CH₃ torsion in chloro(ethyl)silane: the A–E splitting

The CH₃ group of chloro(ethyl)silane (SMILES CC[SiH2]Cl), with the dihedral Cl–Si–C–C near 180°, turns about its C–C bond. In cm⁻¹, on 2π-periodic functions,

H = −5.77 d²/dφ² + V, V = 842(1 − cos 3φ)/2 + (1 − cos 6φ)/2.

V was fitted to MP2/def2-TZVP energies along a relaxed scan, and F = 5.77 comes from the reduced moment of inertia; the rounded numbers define H.

H mixes the waves exp(imφ) only within a class of m modulo 3. Let E_A and E_E be the lowest levels for m ≡ 0 and m ≡ 1, and bound δ = E_E − E_A. All claims are about this model, not about experiment.

Bounds, including derived ones, are rounded outwards (lower ones down, upper ones up). Widths, ratios and the difference of two Ritz values come from the printed numbers.

With c = cos 3φ, V = 422 − 421c − c² ≥ 0. The positive function exp(bc) has local energy Hψ/ψ = V + 51.93(bc − b²(1 − c²)). At b = 1.9 that is 234.5327 − 322.333c + 186.4673c², least at c = 0.864, so by Barta's inequality both levels are at least 95.23.

In plane waves the diagonal is 5.77m² + 421.5, and m is coupled to m ± 3 by −210.5 and to m ± 6 by −0.25. For E_E keep the 5 waves m = −5, −2, 1, 4, 7, whose diagonal entries are 565.75, 444.58, 427.27, 513.82, 704.23. The lowest eigenvector of this block is about (0.262, 0.569, 0.646, 0.411, 0.145), and gives E_E ≤ 108.1.

Since V ≥ 0 and E_E ≤ 108.1, on the omitted waves H − E_E is at least the diagonal matrix 5.77m² − 108.1, which is 261.18 at m = −8, 468.9 at m = 10, 590.07 at m = −11 and 867.03 at m = 13, and larger beyond. Eliminating them (a Schur complement) therefore takes at most Σₘ H_am H_mb/(5.77m² − 108.1) from the block, as a matrix in a and b. The corners lose 210.5²/261.18 + 0.25²/590.07 = 169.65 at m = −5 and 210.5²/468.9 + 0.25²/867.03 = 94.498 at m = 7; the off-diagonal entries beside them lose 0.201 and 0.112, and the diagonal loses 0.000239 at m = −2 and 0.000133 at m = 4. With 87.9 subtracted from its diagonal, the lowered block has the positive pivots 308.2, 212.6, 130.6, 85.95, 3.7. So E_E ≥ 87.9.

Keeping more waves of least |m| in each class gives (fewer than 3 do not bound δ, and are left out):

waves | E_A | E_E | δ | width/final δ | time
3 | [−387, 149] | ≤ 152.7 | no bound | – | 6 ms
5 | [94.3, 106.7] | [87.9, 108.1] | [−19, 14] | 170000 | 20 ms
7 | [101.22, 101.70] | [101.06, 101.87] | [−0.7, 0.7] | 7400 | 30 ms
9 | [101.397, 101.408] | [101.394, 101.416] | [−0.014, 0.019] | 170 | 50 ms
11 | [101.40027, 101.40040] | [101.40042, 101.40073] | [0.00002, 0.00046] | 2.3 | 60 ms
13 | [101.40029684, 101.40029770] | [101.4004868, 101.4004893] | [0.0001891, 0.0001925] | 0.018 | 100 ms
15 | [101.4002969676, 101.4002969713] | [101.400487219, 101.400487232] | [0.000190247, 0.000190265] | 9.5×10⁻⁵ | 100 ms

With 3 waves the omitted floor, 144.25 at |m| = 5, is not above the rounded upper bound 152.7, so E_E has no Schur bound. Barta's bound misses E_A by 6.2, or 33000 times δ, and the Schur bound overtakes it with 7 waves. The two levels' brackets separate with 11 waves. The difference of two Ritz values is no bound: with 9 waves it is 0.0080. For chloro(ethyl)silane the splitting is 5.7034 to 5.7041 MHz, 3.30×10⁻⁵ of the free rotor's value 5.77 cm⁻¹.

Changing one thing at a time:

change | waves | E_A | δ | lower end/0.000190247
CD₃ (F = 3.12) | 21 | [75.242, 75.243] | [5.012×10⁻⁷, 5.013×10⁻⁷] | 0.00263
CT₃ (F = 2.23) | 23 | [63.854, 63.855] | [8.432×10⁻⁹, 8.433×10⁻⁹] | 4.43×10⁻⁵
cos 6φ term dropped | 15 | [101.19, 101.20] | [0.000191722, 0.000191737] | 1.01
coefficient 842 lowered to 720 | 15 | [93.532, 93.533] | [0.0005657, 0.0005658] | 2.97
coefficient 842 raised to 970 | 17 | [109.06, 109.07] | [6.523×10⁻⁵, 6.524×10⁻⁵] | 0.343

Without the term in cos 6φ H is Mathieu's operator with q = 842/51.93 ≈ 16.2141. The deep-well formula 311.58·√(2/π)·q^(3/4)·exp(−4√q) gives 0.0002032, which is 1.06 times the certified 0.000191722.

Gaps and ratios use the printed bounds unless stated. Intermediate decimals and uncertified values are each rounded from full precision. The final splitting is the row with 15 waves.